Delsarte–Yudin bounds for 27 pure states on ℂP³ with the Riesz repulsion 1/r^(3/2)

N = 27 pure states of a system with 4 levels act as classical particles. Unit vectors x and y have the distance r = √(1 − |⟨x,y⟩|²). The energy E sums 1/r^(3/2) over all 351 pairs, and E₀ is its minimum.

Bounds are rounded outwards (lower ones down, upper ones up). Gaps come from the printed bounds.

With t = |⟨x,y⟩|², a pair has f(t) = 1/(1 − t)^(3/4). The zonal polynomials of ℂP³ are P₁ = (4t − 1)/3, P₂ = (15t² − 10t + 1)/6, P₃ = (56t³ − 63t² + 18t − 1)/10, P₄ = (210t⁴ − 336t³ + 168t² − 28t + 1)/15, … By the addition theorem, each structure factor S_k = 1 + (2/27) Σ_pairs P_k(t) is a sum of squares. For h = Σ c_k P_k,
E = 364.5 c₀ − 13.5 h(1) + Σ_pairs (f − h) + 13.5 Σ_(k≥1) c_k S_k,
so E₀ ≥ 364.5 c₀ − 13.5 h(1) if h ≤ f and c₁, c₂, … ≥ 0.

Where should h touch f? The uniform moments are ⟨t^j⟩ = 1/4, 1/10, 1/20, … If S₁ to S_m vanished, a particle's 26 partners would have Σ t^j = 27⟨t^j⟩ − 1 = 23/4, 17/10, 7/20, … up to j = m. Rule m, the Gauss or Radau quadrature for these sums, puts w partners at each root t of a polynomial. As f's derivatives are nonnegative, its Hermite interpolant there is an h ≤ f. Each has c_k ≥ 0, and proves E₀ ≥ 13.5 Σ w f. The last column is the rule's own 1 + Σ w P_(m+1)(t), which no real configuration can make negative. All entries are calculated from the unrounded t and w.
m | polynomial | t (w) | f(t) | lower bound | S_(m+1)
1 | 104t − 23 | 0.221 (26) | 1.206 | 423.36 | −1.1
2 | t(115t − 34) | 0 (6.55), 0.296 (19.45) | 1.000, 1.301 | 429.936 | 0.85
At m = 3, 165t² + 10t − 13 has a root outside (0, 1). Rule 2 has S₄ = 1.9, S₅ = 0.27, S₆ = 1.3, S₇ = 1.0, S₈ = 1.0, and nothing negative up to k = 14, so by duality those degrees add nothing.

For an explicit h of degree 2, round the nodes to 0, 0.3, 0.3 (doubled where h is tangent). Calculated unrounded and shown to 5 decimals, f's divided differences are
order 0: 1, 1.3067, 1.3067
order 1: 1.02234, 1.40004
order 2: 1.25899
h = 1 + 1.02234t + 1.25899t(t − 0.3)
= 1 + 0.64464t + 1.25899t²
= 1.28706 + 1.11298 P₁ + 0.5036 P₂.
Here f − h = t(t − 0.3)² f⁽³⁾(ξ)/6 ≥ 0, h(1) = 2.90364 and E₀ ≥ 429.93.

The best of 1000 numerical descents has, numerically, 7 kinds of site, with t from 0.0001 to 0.364. Its verified energy gives 429.936 ≤ E₀ ≤ 430.472. Random positions average 468.00, so the correlation energy (the amount that the upper bound saves) is 37.53. Relative to the correlation energy, the gap is 19% at degree 1 and 1.4% at 2.

Of the remaining gap of 0.536, Σ (f − h) supplies 85.6% (all shares are uncertified, and from unrounded values). Here the trial's pairs are assigned to the relaxed optimum's nearest shell in t:
r | partners, relaxed | partners, trial | share of gap
0.839 | 19.4 | 18.89 | 52.5%
1.000 | 6.55 | 7.11 | 33.1%
The S_k supply 14.4%. Forbidding P_k at degree 2 adds the last column to the relative gap. A 0 means zero within the solvers' tolerance.
k | c_k | relaxed S_k | trial S_k | share of gap | loss
1 | 1.11 | 0 | 0.00022 | 0.6% | 210%
2 | 0.498 | 0 | 0.011 | 13.8% | 18%

No slack term can exceed the gap, so a ground state has every r ≥ 0.51 (by interval bounds on the last f − h; the trial's least is 0.797) and S₁ ≤ 0.536/(13.5c₁) ≤ 0.036.